Delsarte–Yudin bounds for 36 pure states on ℂP⁵ with the image-screened repulsion 1/r − 1/√(r² + 1)

N = 36 pure states of a system with 6 levels act as classical particles. Unit vectors x and y have the distance r = √(1 − |⟨x,y⟩|²). The energy E sums 1/r − 1/√(r² + 1) over all 630 pairs, and E₀ is its minimum.

Bounds are rounded outwards (lower ones down, upper ones up). Gaps come from the printed bounds.

Write 1/r − 1/√(r² + 1) as f(t), with t = |⟨x,y⟩|². The zonal polynomials of ℂP⁵ are P₁ = (6t − 1)/5, P₂ = (28t² − 14t + 1)/15, P₃ = (120t³ − 108t² + 24t − 1)/35, P₄ = (495t⁴ − 660t³ + 270t² − 36t + 1)/70, … By the addition theorem, each structure factor S_k = 1 + (1/18) Σ_pairs P_k(t) is a sum of squares. For h = Σ c_k P_k,
E = 648 c₀ − 18 h(1) + Σ_pairs (f − h) + 18 Σ_(k≥1) c_k S_k,
so E₀ ≥ 648 c₀ − 18 h(1) if h ≤ f and c₁, c₂, … ≥ 0.

Where should h touch f? The uniform moments are ⟨t^j⟩ = 1/6, 1/21, … If S₁ to S_m vanished, a particle's 35 partners would have Σ t^j = 36⟨t^j⟩ − 1 = 5, 5/7, … up to j = m. Rule m, the Gauss or Radau quadrature for these sums, puts w partners at each root t of a polynomial. As f's derivatives are nonnegative, its Hermite interpolant there is an h ≤ f. Each has c_k ≥ 0, and proves E₀ ≥ 18 Σ w f. The last column is the rule's own 1 + Σ w P_(m+1)(t), which no real configuration can make negative. All entries are calculated from the unrounded t and w.
m | polynomial | t (w) | f(t) | lower bound | S_(m+1)
1 | 7t − 1 | 1/7 (35) | 0.3463 | 218.1841603 | 0
The rule for m = 2 is the same. Rule 1 has S₃ = 1.6, S₄ = 0.82, S₅ = 0.99, S₆ = 1.1, S₇ = 0.96, and nothing negative up to k = 12, so by duality those degrees add nothing.

The best of 1000 numerical descents has, numerically, the same distances around every particle. Its pairs lie at t = 1/7 (×630), where f = 0.3463. Its verified energy gives 218.1841603 ≤ E₀ ≤ 218.1841604. Random positions average 233.58, so the correlation energy (the amount that the upper bound saves) is 15.40. Relative to the correlation energy, the gap is under 10⁻⁵% at degree 1.

This configuration is thus optimal to the accuracy shown. Numerically it has S₁ = 0, S₂ = 0, S₃ = 1.57.